Casimir bounds for a Heisenberg magnet on an infinite decorated chain of four sites per cell

Site i has spin sᵢ and spin vector Sᵢ (ħ = 1). H is the sum of h over all shifts of the site numbers by multiples of 4. Enclose the ground-state energy per cell, e₀, for
  (a) h = S₁·S₂ + 2S₁·S₄ + S₂·S₃ + S₂·S₄ + S₂·S₇ + 2S₃·S₆ + 2S₃·S₇, with spin 5/2 on sites 1, 2 and 4; 1/2 on site 3
  (b) h = 3S₁·S₂ + 2S₁·S₄ + 2S₂·S₃ + 3S₂·S₄ + S₂·S₇ + S₃·S₆ + S₃·S₇, with all spins 1/2
  (c) h = 5S₁·S₂ + 5S₁·S₄ + 5S₂·S₃ + 4S₂·S₄ + 2S₂·S₇ + 5S₃·S₆ + 4S₃·S₇, with all spins 1/2

Bounds are rounded outwards (lower ones down, upper ones up). Percentages come from the rounded numbers as printed.

(a) Giving each term its own lowest eigenvalue, e₀ ≥ −87/2. Larger blocks can do better, and the addition of angular momenta solves some of them. Translates of a term count as the same term.

If the spins of two groups of sites add up to p ≥ q, the scalar product of their spin vectors is at least −q(p + 1). Allowing stars (a site with some of its neighbours), write h as the sum of the left sides in
  S₆·S₃ ≥ −(1/2)·(7/2) = −7/4
  S₁·(S₂ + S₄) ≥ −(5/2)·6 = −15
  S₇·(S₂ + S₃ + S₆ + S₁₀ + S₁₁) ≥ −(1/2)·(19/2) = −19/4
  S₄·(S₁ + S₂) ≥ −15
The shared terms add up: 1 + 1 = 2 for S₃·S₆, S₁·S₄; 1·2 = 2 for S₃·S₇. So e₀ ≥ −73/2 = −36.5.

Over all pairs of a group with total spin S, Σ Sᵢ·Sⱼ = [S(S+1) − Σ sᵢ(sᵢ+1)]/2. Allowing fully connected groups, write h as the sum of the left sides in
  S₁·S₄ ≥ −(5/2)·(7/2) = −35/4
  S₆·S₃ ≥ −7/4
  S₇·(S₂ + S₃ + S₆ + S₁₀ + S₁₁) ≥ −19/4
  S₁·S₂ + S₁·S₄ + S₂·S₄ ≥ (3/4 − 3·(35/4))/2 = −51/4
Here 1 + 1 = 2 for S₁·S₄, S₃·S₆; 1·2 = 2 for S₃·S₇. So e₀ ≥ −28. Allowing bipartite blocks (two groups with every bond between them) gains nothing.

For an upper bound, take the state, repeated every four sites, with
  S₃ and S₆ coupled to spin 2 up, with scalar product −7/4 and ⟨S₃ᶻ⟩ = −1/3, ⟨S₆ᶻ⟩ = 7/3
  the singlet S₁·S₄ = −35/4
The moments follow from a rule: if spins p and q are coupled to total spin S with Sᶻ = S, the first has the mean z component [S(S+1) + p(p+1) − q(q+1)]/(2S + 2). A bond between separate factors of the state gives ⟨Sᵢᶻ⟩⟨Sⱼᶻ⟩. This gives ⟨h⟩ = 2·(−35/4) + (7/3)·(−1/3) + (7/3)·(−1/3) + 2·(−7/4) + 2·(−1/3)·(−1/3) = −67/3 ≤ −22.3333.

Hence −28 ≤ e₀ ≤ −22.3333, a gap of 25% of the trial energy's depth below the spectrum's mean (at 0).

(b) Term by term, e₀ ≥ −39/4.

Allowing stars, write h as the sum of the left sides in
  S₁·(S₂ + S₄) ≥ −(1/2)·2 = −1
  (1/2)S₂·(S₁ + S₄) ≥ −(1/2)·(1/2)·2 = −1/2
  S₂·(S₁ + S₃ + S₄) ≥ −(1/2)·(5/2) = −5/4
  (1/2)S₆·(S₃ + S₅ + S₇ + S₈ + S₁₁) ≥ −(1/2)·(1/2)·(7/2) = −7/8
  (1/2)S₇·(S₂ + S₃ + S₆ + S₁₀ + S₁₁) ≥ −7/8
  S₄·(S₁ + S₂) ≥ −1
Here 1 + 1/2 + 1 + 1/2 = 3 for S₁·S₂; 1 + 1 = 2 for S₁·S₄; 1/2 + 1 + 1/2 + 1 = 3 for S₂·S₄; 1 + 1/2 + 1/2 = 2 for S₂·S₃; 1/2 + 1/2 = 1 for S₃·S₆, S₂·S₇; (1/2)·2 = 1 for S₃·S₇. So e₀ ≥ −11/2 = −5.5.

Allowing fully connected groups, write h as the sum of the left sides in
  (1/2)S₂·(S₁ + S₃ + S₄) ≥ −(1/2)·(1/2)·(5/2) = −5/8
  (1/2)S₆·(S₃ + S₅ + S₇ + S₈ + S₁₁) ≥ −7/8
  2[S₁·S₂ + S₁·S₄ + S₂·S₄] ≥ 2(3/4 − 3·(3/4))/2 = −3/2
  (1/2)[S₂·S₃ + S₂·S₇ + S₃·S₇] ≥ (1/2)(3/4 − 3·(3/4))/2 = −3/8
  (1/2)[S₃·S₆ + S₃·S₇ + S₆·S₇] ≥ −3/8
Here 1/2 + 1/2 + 2 = 3 for S₁·S₂, S₂·S₄; 1/2 + 1/2 + 1/2 + 1/2 = 2 for S₂·S₃; 1/2 + 1/2 = 1 for S₃·S₆, S₂·S₇, S₃·S₇. So e₀ ≥ −15/4 = −3.75. Allowing bipartite blocks gains nothing.

For an upper bound, take the state, repeated every four sites, with
  the singlets S₁·S₄ = S₂·S₃ = −3/4
This gives ⟨h⟩ = 2·(−3/4) + 2·(−3/4) = −3.

Hence −3.75 ≤ e₀ ≤ −3, a gap of 25% of the trial energy's depth below the spectrum's mean (at 0). A ring of 12 sites gives −3.083 (uncertified).

(c) Term by term, e₀ ≥ −45/2.

Allowing stars, write h as the sum of the left sides in
  2S₁·S₄ ≥ −2·(1/2)·(3/2) = −3/2
  2S₁·(S₂ + S₄) ≥ −2·(1/2)·2 = −2
  S₆·(S₃ + S₅ + S₇ + S₈) ≥ −(1/2)·3 = −3/2
  2S₆·(S₃ + S₅ + S₇ + S₈ + S₁₁) ≥ −2·(1/2)·(7/2) = −7/2
  2S₇·(S₃ + S₆ + S₁₀ + S₁₁) ≥ −2·(1/2)·3 = −3
  S₄·(S₁ + S₂) ≥ −1
Here 2 + 2 + 1 = 5 for S₁·S₄; 2 + 1 + 2 = 5 for S₁·S₂; 1 + 2 + 2 = 5 for S₃·S₆, S₂·S₃; 1 + 2 + 1 = 4 for S₂·S₄; 2·2 = 4 for S₃·S₇. So e₀ ≥ −25/2 = −12.5.

Allowing fully connected groups, write h as the sum of the left sides in
  S₁·S₄ ≥ −(1/2)·(3/2) = −3/4
  (1/2)S₆·(S₃ + S₁₁) ≥ −1/2
  S₆·(S₃ + S₅ + S₇ + S₁₁) ≥ −3/2
  4[S₁·S₂ + S₁·S₄ + S₂·S₄] ≥ 4(3/4 − 3·(3/4))/2 = −3
  (1/2)[S₂·S₃ + S₂·S₇ + S₃·S₇] ≥ −3/8
  (7/2)[S₃·S₆ + S₃·S₇ + S₆·S₇] ≥ (7/2)(3/4 − 3·(3/4))/2 = −21/8
Here 1 + 4 = 5 for S₁·S₄, S₁·S₂; 1/2 + 1 + 7/2 = 5 for S₃·S₆; 1/2 + 1 + 1/2 = 2 for S₂·S₇; 1 + 1/2 + 7/2 = 5 for S₂·S₃; 1/2 + 7/2 = 4 for S₃·S₇. So e₀ ≥ −35/4 = −8.75. Allowing bipartite blocks gains nothing.

For an upper bound, take the state, repeated every four sites, with
  the singlets S₁·S₄ = S₂·S₃ = −3/4
This gives ⟨h⟩ = 5·(−3/4) + 5·(−3/4) = −15/2 = −7.5.

Hence −8.75 ≤ e₀ ≤ −7.5, a gap of 17% of the trial energy's depth below the spectrum's mean (at 0). A ring of 12 sites gives −8.081.